Quantum bond vibrations in a C₁₃H₁₁⁺ skeleton with one four-membered ring and one eight-membered ring

In a Su–Schrieffer–Heeger model without Coulomb terms, 12 π electrons in all, each of spin ½, move on 13 carbon atoms, bonded along 1–2–3–4–5–6–7–8–9–10–11–4, 2–5, 9–12–13. The one-electron matrix h has −t on each of the 14 bonds, and each t is the coordinate of its own untruncated oscillator, with the potential (t − 1)²/κ and the quantum ω. In units of an unstrained bond's hopping, κ = 0.5 and ω = 0.1. Enclose the ground energy E, counted from the free oscillators' zero-point energy.

Bounds are rounded outwards (lower ones down, upper ones up), and both terms of a bond's energy are rounded so as to lower it. The tables' gaps come from the printed numbers.

At t = 1, det(x + h) = x(x¹² − 14x¹⁰ + 70x⁸ − 155x⁶ + 154x⁴ − 60x² + 6). The occupied Hückel levels are −2.411, −1.978, −1.472, −1.166, −0.775, −0.386, which give −16.376. A Lewis structure that doubles 2–3, 4–11, 5–6, 7–8, 9–10, 12–13, at t = 1.5, gives E ≤ −6·2.5 = −15.

At any geometry the electrons' energy is at least −tr|X| − μ, with X = h − μ, and tr|X| ≤ tr(A + XA⁻¹X)/2 for every matrix A > 0. That is quadratic in the t's, so H lies above a set of softened harmonic oscillators. For μ = 0 and a diagonal A, each atom adds −A/2. A bond gains −ct², with c the mean of 1/A on its two atoms, and its ground energy is −c/(1 − κc) + (ω/2)(√(1 − κc) − 1).
A = 2, as in McClelland's bound, gives E ≥ −13·1 − 14(0.6667 + 0.0067) = −22.4276. Better, take A = 1.4 on the two atoms with one bond, 1.9 on the seven atoms with two bonds and 2.3 on the four atoms with three bonds:
one bond of type 1–2: c = 165/266, 1 − κc = 367/532, energy −0.8992 − 0.0085
one bond of type 1–3: c = 185/322, 1 − κc = 459/644, energy −0.8062 − 0.0078
three bonds of type 2–2: c = 10/19, 1 − κc = 14/19, energy −0.7143 − 0.0071
seven bonds of type 2–3: c = 210/437, 1 − κc = 332/437, energy −0.6326 − 0.0065
two bonds of type 3–3: c = 10/23, 1 − κc = 18/23, energy −0.5556 − 0.0058
So E ≥ −(2·1.4 + 7·1.9 + 4·2.3)/2 − 1·0.9077 − 1·0.814 − 3·0.7214 − 7·0.6391 − 2·0.5614 = −22.1324.

From above, relaxing the bonds to t = 1 + κp, with p the bond order, moves the levels to −3.03, −2.53, −1.95, −1.58, −1.10, −0.61, at an elastic cost of 2.633. From the unrounded levels, that determinant gives E ≤ −18.974, and mixing in states with one phonon and one electron–hole pair gives E ≤ −19.016 (20 ms). The unrounded levels' HOMO–LUMO gap goes from 0.386 to 0.612. The tables give upper minus lower bound relative to the upper bound's gain over Hückel, here 2.640. The choice A = |X|, with μ at the Fermi level, makes the inequality exact at one geometry. At the relaxed one its diagonal is 1.24, 2.03, 1.47, 1.94, 1.82, 1.70, 1.67, 1.66, 1.95, 1.67, 1.65, 1.80, 1.32. The first two rows are worked above, and each later bound is a separate certificate with a full matrix A.
A | E ≥ | gap
a number | −22.4276 | 129%
by number of bonds | −22.1324 | 118%
|X| with every t ≈ 1.29 | −19.810 | 30%
|X| at the relaxed geometry | −19.191 | 6.6%
optimized (20 ms) | −19.178 | 6.1%

At the relaxed geometry the comparison potential touches the true one and is convex, so for classical nuclei that geometry is the global minimum (to 10⁻⁶ in energy). The optimized A leaves frequencies of 0.56, 0.57, 0.60, 0.64, 0.66, 0.68, 0.70, 0.73, 0.76, 0.82, 0.83, 0.84, 0.87, 0.89 times ω. Against the determinant it loses 0.204, 5.0% of that in the potential's minimum and 95.0% in zero-point energy, while the phonon admixture gains 0.042. Uncertified:
bonds | Hückel p | relaxed t | mean t in the lower bound
1–2 | 0.80 | 1.42 | 1.41
2–3 | 0.42 | 1.18 | 1.19
2–5 | 0.38 | 1.17 | 1.17
3–4 | 0.68 | 1.37 | 1.35
4–5 | 0.32 | 1.14 | 1.15
4–11 | 0.52 | 1.24 | 1.24
5–6 | 0.72 | 1.38 | 1.37
6–7 | 0.55 | 1.26 | 1.26
7–8 | 0.69 | 1.36 | 1.35
8–9 | 0.54 | 1.27 | 1.27
9–10 | 0.54 | 1.27 | 1.26
9–12 | 0.47 | 1.22 | 1.21
10–11 | 0.70 | 1.37 | 1.36
12–13 | 0.86 | 1.44 | 1.44

one change | range of relaxed t | E ≥, relaxed A | E ≥, optimized A | E ≤ | gap
ω = 0.03 | as above | −19.040 | −19.039 | −18.988 | 2.0%
ω = 0.3 | as above | −19.623 | −19.539 | −19.085 | 17%
ω = 0.5 | as above | −20.054 | −19.865 | −19.141 | 26%
ω = 1 | as above | −21.134 | −20.598 | −19.249 | 47%
κ = 0.1 | 1.03 to 1.09 | −16.940 | −16.939 | −16.900 | 7.4%
κ = 0.2 | 1.06 to 1.17 | −17.502 | −17.500 | −17.427 | 6.9%
κ = 0.3 | 1.09 to 1.26 | −18.065 | −18.059 | −17.955 | 6.6%
κ = 1.2 | 1.28 to 2.08 | unstable | −23.133 | −22.794 | 5.3%
κ = 1.5 | 1.32 to 2.37 | unstable | −24.869 | −24.443 | 5.3%